Two spinless fermions in a box with two barriers, in one dimension

Two spinless fermions (ħ = m = 1) move in the continuum between hard walls at x = ±6, in the potential v(x) = χ[−2.5, −1.5] + 0.5χ[1.5, 2.5], where χ is 1 on its interval and 0 elsewhere. They have the Gaussian repulsion w(r) = exp(−r²). E is the lowest level, and E′ the second level.

Bounds, including those on one-particle levels and Onsager's cost, are rounded outwards (lower ones down, upper ones up). Tabulated gaps come from the printed numbers.

The lowest one-particle levels are:
orbital | free wavenumber | energy to first order in v | certified at least
1 | (1/12)π | 0.03427 + 0.18679 | 0.15888
2 | (1/6)π | 0.13708 + 0.18468 | 0.25402
3 | (1/4)π | 0.30843 + 0.01246 | 0.31955
4 | (1/3)π | 0.54831 + 0.17669 | 0.74222
Dropping w gives E ≥ 0.15888 + 0.25402 = 0.41290.

Onsager: w is positive definite, so the two particles with countercharges 0.2 and 0.3 at −3.25 and 3 have energy ≥ 0, self-terms included. In place of their repulsion, v gains 0.2w(|x + 3.25|) + 0.3w(|x − 3|), at a cost of ½(2 + 0.2² + 0.3²)w(0) + 0.06w(6.25) ≤ 1.066. The new levels give E ≥ 0.206 + 0.370 − 1.066 = −0.490, worse than dropping w.

A preliminary trial state gives E ≤ 0.42. Bazley's inequality w ≥ P[P(w + c)⁻¹P]⁻¹P − c holds for any projection P and shift c > 0. If P keeps the orbital products with energy under the cutoff 0.42 + c, all others stay at or above 0.42, and a finite matrix gives the bound. For the orbitals (1,2) alone, ⟨w⟩ ≈ 0.095 − 0.087 ≈ 0.008 would become 1/19.31 − 0.05 ≈ 0.002 at c = 0.05. The cutoff 0.47 keeps one state and gives 0.414. The final trial state's main configurations in the first eight orbitals have these uncertified weights.
orbitals | energy | in that matrix's lowest state | in the final trial state
(1,2) | 0.15888 + 0.25402 = 0.41290 | 1.0000 | 0.9937
(1,3) | 0.15888 + 0.31955 = 0.47843 | left out | 0.0042
(2,3) | 0.25402 + 0.31955 = 0.57357 | left out | 0.0012
(3,4) | 0.31955 + 0.74222 = 1.06177 | left out | 0.0005
all others | – | under 0.0005 | 0.0004

Rayleigh–Ritz gives upper bounds, and gaps are relative to w's effect, 0.00600.
c | cutoff | states | lower | upper | gap | time
0.05 | 0.47 | 1 | 0.4147 | 0.4207 | 100% | 50 ms
0.3 | 0.72 | 3 | 0.4169 | 0.4200 | 52% | 50 ms
1 | 1.42 | 9 | 0.4183 | 0.4194 | 18% | 50 ms
3 | 3.42 | 29 | 0.41882 | 0.41901 | 3.2% | 60 ms
10 | 10.42 | 103 | 0.418885 | 0.418902 | 0.28% | 80 ms
At the fixed cutoff 3.42, c = 0.15 gives 0.417651, c = 1.5 gives 0.418698, c = 3 gives 0.418828 and c = 3.3 gives only the omitted states' 3.42 − 3.3 = 0.12. Altogether 0.418885 ≤ E ≤ 0.418902. Even without w, the enclosures of the orbital energies would leave a gap of 1.5×10⁻⁵.

The same method encloses the other states.
state | bound without w | main orbitals and weight | lower | upper | minus E
second level | 0.47843 | (1,3), 99% | 0.489590 | 0.489603 | [0.070688, 0.070718]
third level | 0.57357 | (2,3), over 99% | 0.579859 | 0.579872 | [0.160957, 0.160987]

Other repulsions give:
w | E | E′ − E
0.1 exp(−r²) | [0.41365, 0.41368] | [0.06603, 0.06608]
0.25 exp(−r²) | [0.41470, 0.41473] | [0.06682, 0.06687]
0.5 exp(−r²) | [0.41627, 0.41629] | [0.06814, 0.06818]
1.5 exp(−r²) | [0.42098, 0.42100] | [0.07306, 0.07310]